A Schur complement for a lattice exciton on a trigonal bipyramid

The bonds ⟨ij⟩ are 1–2, 1–3, 1–4, 1–5, 2–3, 2–4, 2–5, 3–4, 3–5. An electron hops with amplitude −t and a hole with −t′. They have energy U on the same site and V on bonded sites. Enclose the lowest eigenvalue E₀ for
  (a) t = 1; t′ = 4 on 1–2, 1–3, 2–3 and 2 elsewhere; U = −4; V = 0
  (b) t = 2; t′ = 3; U = −3; V = 0
  (c) t = 1; t′ = 4; U = −12; V = −2

Bounds, including intermediate ones, are rounded outwards (lower ones down, upper ones up). Percentages come from the rounded numbers as printed.

(a) Let ψ depend on the particles' sites, in the order named. No off-diagonal element is positive, so by Perron–Frobenius some ground state is nonnegative and has every symmetry. Up to the site permutations (1 2 3), (1 2) and (4 5), the amplitudes (with their weights) are ψ₁ on [1,1] (3), ψ₂ on [1,2] (6), ψ₃ on [1,4] (6), ψ₄ on [4,1] (6), ψ₅ on [4,4] (2), ψ₆ on [4,5] (2). The weight w counts the configurations that share an amplitude. H is symmetric for the squared norm Σ wψ², and ⟨H⟩ = Σ wψ(Hψ)/Σ wψ². On the amplitudes, H acts as
  (Hψ)₁ = −4ψ₁ − 10ψ₂ − 4ψ₃ − 2ψ₄
  (Hψ)₂ = −5ψ₁ − 5ψ₂ − 4ψ₃ − 2ψ₄
  (Hψ)₃ = −2ψ₁ − 4ψ₂ − 2ψ₃ − ψ₅ − ψ₆
  (Hψ)₄ = −ψ₁ − 2ψ₂ − 8ψ₄ − 2ψ₅ − 2ψ₆
  (Hψ)₅ = −3ψ₃ − 6ψ₄ − 4ψ₅
  (Hψ)₆ = −3ψ₃ − 6ψ₄

Single out ψ₄, which has the lowest diagonal entry. Call its index a, and write Hₐₖ for the coefficient of ψₖ in (Hψ)ₐ. The block Q of the other amplitudes has no positive off-diagonal element. So for any positive vector u, it exceeds the diagonal matrix of the ratios dₖ = (Qu)ₖ/uₖ by a sum of squares. Eliminating those amplitudes then proves H ≥ E, if E is below every dₖ and Σₖ HₐₖHₖₐ/(dₖ − E) ≤ Hₐₐ − E. With u = (10, 8, 5, 5, 4) the ratios are −14, −55/4, −71/5, −7, −15/4, and E = −15.15 passes:
  2/(−14 + 15.15) + 4/(−55/4 + 15.15) + 12/(−7 + 15.15) + 12/(−15/4 + 15.15) ≤ 7.1213 ≤ −8 + 15.15 = 7.15.

With u = (15, 12, 7, 7, 5) the ratios are −208/15, −163/12, −104/7, −7, −21/5, and E = −15.05 passes:
  2/(−208/15 + 15.05) + 4/(−163/12 + 15.05) + 12/(−7 + 15.05) + 12/(−21/5 + 15.05) ≤ 7.0141 ≤ −8 + 15.05 = 7.05.

For an upper bound, ψ = (9, 7, 4, 5, 4, 3) has Hψ = (−132, −106, −61, −77, −58, −42) and ⟨H⟩ = (−3564 − 4452 − 1464 − 2310 − 464 − 252)/(243 + 294 + 96 + 150 + 32 + 18) ≤ −15.0132. Second-order perturbation theory, Hₐₐ − Σₖ HₐₖHₖₐ/(Hₖₖ − Hₐₐ), gives −8 − 1/2 − 4/3 − 3 − 3/2 ≈ −14.333, provably too high.

Hence −15.05 ≤ E₀ ≤ −15.0132, a gap of 0.33% of the trial energy's depth below the best unsymmetrized configuration (at −4). Numerically (uncertified) E₀ ≈ −15.0200, so the lower bound has 82% of the slack.

(b) Now
  (Hψ)₁ = −3ψ₁ − 10ψ₂ − 6ψ₃ − 4ψ₄
  (Hψ)₂ = −5ψ₁ − 5ψ₂ − 6ψ₃ − 4ψ₄
  (Hψ)₃ = −3ψ₁ − 6ψ₂ − 4ψ₃ − 2ψ₅ − 2ψ₆
  (Hψ)₄ = −2ψ₁ − 4ψ₂ − 6ψ₄ − 3ψ₅ − 3ψ₆
  (Hψ)₅ = −6ψ₃ − 9ψ₄ − 3ψ₅
  (Hψ)₆ = −6ψ₃ − 9ψ₄

Single out ψ₄. With u = (40, 35, 29, 28, 23) the ratios are −161/10, −549/35, −548/29, −129/14, −174/23, and E = −18.93 passes:
  8/(−161/10 + 18.93) + 16/(−549/35 + 18.93) + 27/(−129/14 + 18.93) + 27/(−174/23 + 18.93) ≤ 12.9134 ≤ −6 + 18.93 = 12.93.

For an upper bound, ψ = (7, 6, 5, 5, 5, 4) has Hψ = (−131, −115, −95, −95, −90, −75) and ⟨H⟩ = (−2751 − 4140 − 2850 − 2850 − 900 − 600)/(147 + 216 + 150 + 150 + 50 + 32) ≤ −18.9140. Second-order perturbation theory gives −6 − 8/3 − 16 − 9 − 9/2 ≈ −38.167, provably too low.

Hence −18.93 ≤ E₀ ≤ −18.9140, a gap of 0.10% of the trial energy's depth below the best unsymmetrized configuration (at −3). Numerically E₀ ≈ −18.9191, so the lower bound has 68% of the slack.

(c) Now
  (Hψ)₁ = −12ψ₁ − 10ψ₂ − 8ψ₃ − 2ψ₄
  (Hψ)₂ = −5ψ₁ − 7ψ₂ − 8ψ₃ − 2ψ₄
  (Hψ)₃ = −4ψ₁ − 8ψ₂ − 4ψ₃ − ψ₅ − ψ₆
  (Hψ)₄ = −ψ₁ − 2ψ₂ − 10ψ₄ − 4ψ₅ − 4ψ₆
  (Hψ)₅ = −3ψ₃ − 12ψ₄ − 12ψ₅
  (Hψ)₆ = −3ψ₃ − 12ψ₄

Single out ψ₁. With u = (6, 5, 5, 7, 4) the ratios are −46/3, −79/5, −106/5, −159/7, −75/4, and E = −23.38 passes:
  50/(−46/3 + 23.38) + 32/(−79/5 + 23.38) + 2/(−106/5 + 23.38) ≤ 11.3529 ≤ −12 + 23.38 = 11.38.

With u = (24, 20, 18, 25, 12) the ratios are −91/6, −309/20, −188/9, −576/25, −23, and E = −23.21 passes:
  50/(−91/6 + 23.21) + 32/(−309/20 + 23.21) + 2/(−188/9 + 23.21) ≤ 11.2017 ≤ −12 + 23.21 = 11.21.

For an upper bound, ψ = (13, 8, 7, 6, 8, 4) has Hψ = (−304, −189, −156, −137, −189, −93) and ⟨H⟩ = (−11856 − 9072 − 6552 − 4932 − 3024 − 744)/(507 + 384 + 294 + 216 + 128 + 32) ≤ −23.1774. Ignoring the degeneracy H₁₁ = H₅₅, second-order perturbation theory gives −12 − 10 − 4 − 1 = −27, provably too low.

Hence −23.21 ≤ E₀ ≤ −23.1774, a gap of 0.29% of the trial energy's depth below the best unsymmetrized configuration (at −12). Numerically E₀ ≈ −23.1873, so the lower bound has 70% of the slack.